Bounds on the strength of the ¹A₁ → ¹B₂ line of furazan

Furazan, C₂H₂N₂O, is the planar ring O–N–CH–CH–N, numbered 1 to 5 in that order. The ring atoms lie on a circle in the yz plane, with z pointing from its centre to O1 and numbers increasing from +z towards +y, and outside bonds are radial. Its bonds, and their symmetric copies, are O1–N2 = 1.36, N2–C3 = 1.30, C3–C4 = 1.44 and C–H = 1.09 Å. Ĥ is the Coulomb Hamiltonian of 6 π electrons (30 more are frozen) in 5 orbitals: π₁² π₂² π₃² of Hartree–Fock (RHF) in cc-pVDZ, and the 2 virtual π combinations closest to the STO-3G space. Its rounded integrals define a finite-basis problem, not the continuum one. Energies are in mEh, with totals counted from E(RHF) = −260.562 Eh. The Fock levels are π₁ −695 (54% on O1), π₂ −452 (34% on O1), π₃ −431 (36% each on N2 and N5), π₄ 167 (30% each on N2 and N5) and π₅ 299 (36% each on C3 and C4). Percentages are uncertified weights of orbitals on atoms and, below, of vectors in excitations i → a of the RHF determinant (only the largest are listed). The active orbitals are then relaxed to minimize the mean energy of the two states below (CASSCF), and keep their names.

ψ₀ is the lowest of 28 ¹A₁ states and ψ₁ the lowest of 22 ¹B₂ states (in C₂v), ω above it. Bound T = |⟨ψ₁|Σy|ψ₀⟩|, with the sum over electrons, in bohr, and this component's oscillator strength f = ⅔ωT² (ω in Eh), given sharp floors under the next level of each symmetry. The trial pairs φ₀, φ₁ start from the determinant with RHF's occupations and its best combination of single excitations (rank 0/1), and are improved by the Ritz method in their Krylov spaces. Bounds are rounded outwards. Widths are taken from the printed bounds; other table entries, intermediate steps and diagnostics use unrounded values.

As an exception, the bounds on f come from the printed ones on T and ω. The sines s₀ and s₁ and the margin e are rounded up, and the percentage after “at least” down.

ψ₁ is 88% π₃ → π₄ and 4.9% π₁ π₃ → π₄². The second levels, rounded down and proved by untimed Cholesky factorizations, are β = 214 for ¹A₁ (50% π₂ → π₄) and 398 for ¹B₂ (83% π₂ → π₅). Filling the highest eigenvalues of y in these orbitals, 2.05, 1.39 and 0, with 6 electrons gives ‖Σy‖ ≤ 6.9.

A trial state with mean energy E and spread σ is within an angle tan θ ≤ σ/(β − E) of its target; call the resulting sines s₀ and s₁. Let t = |⟨φ₁|Σy|φ₀⟩|, and let Δ_j = √(‖Σy φ_j‖² − t²) be the size of whatever else the operator makes of φ_j. Splitting each ψ along and across its φ, Cauchy–Schwarz puts T within e = s₁Δ₀ + s₀Δ₁ + s₀s₁‖Σy‖ of t cos θ₀ cos θ₁.

At Krylov 4, tan θ₀ ≤ 16.59/(214 + 57.82) and tan θ₁ ≤ 24.83/(398 − 303.64), so s₀ = 0.0610 and s₁ = 0.255. There t = 0.9028, Δ₀ = 1.17 (80% π₂ → π₅ and 7.2% π₁ → π₅) and Δ₁ = 2.13 (25% π₃ → π₅ and 24% π₁ → π₄). So e = 0.255×1.17 + 0.0610×2.13 + 0.0610×0.255×6.9 ≈ 0.536, and T lies between 0.9653×0.9028 − e and 0.9028 + e, in [0.3, 1.5]. Temple's corrections σ²/(β − E) are 1.01 and 6.54, which put ω in [354.9, 362.5] about E₁ − E₀ = 361.46.
trial pair | dimensions | ms | t | Δ₀ | Δ₁ | s₀ | s₁ | T | ω | f
rank 0/1 | 1/3 | 0.4 | 1.150 | 1.31 | 2.41 | 0.702 | 0.936 | [0, 8.6] | [−64, 548] | ≤ 28
Krylov 2 | 2/2 | 0.3 | 0.9734 | 1.19 | 2.18 | 0.295 | 0.623 | [0, 3.7] | [308, 389] | [0, 3.6]
Krylov 4 | 4/4 | 0.7 | 0.9028 | 1.17 | 2.13 | 0.0610 | 0.255 | [0.3, 1.5] | [354.9, 362.5] | [0.02, 0.55]
Krylov 6 | 6/6 | 1 | 0.9023 | 1.17 | 2.22 | 0.00957 | 0.0950 | [0.75, 1.05] | [359.51, 360.42] | [0.13, 0.27]
Krylov 8 | 8/8 | 2 | 0.9080 | 1.16 | 2.23 | 0.00201 | 0.0222 | [0.877, 0.939] | [360.234, 360.283] | [0.184, 0.212]

At Krylov 8, 84% of e comes from the upper state's angle alone; the upper state is 96 below its β, and the lower one 272. T's interval, of first order in the errors, is 6.8% of its middle wide, while ω's, of second order, is 0.014%. This space has no diffuse or outer correlating orbitals, so the real line can lie far from the model's. The starting pair gives f = 0.300, at least 41% too high.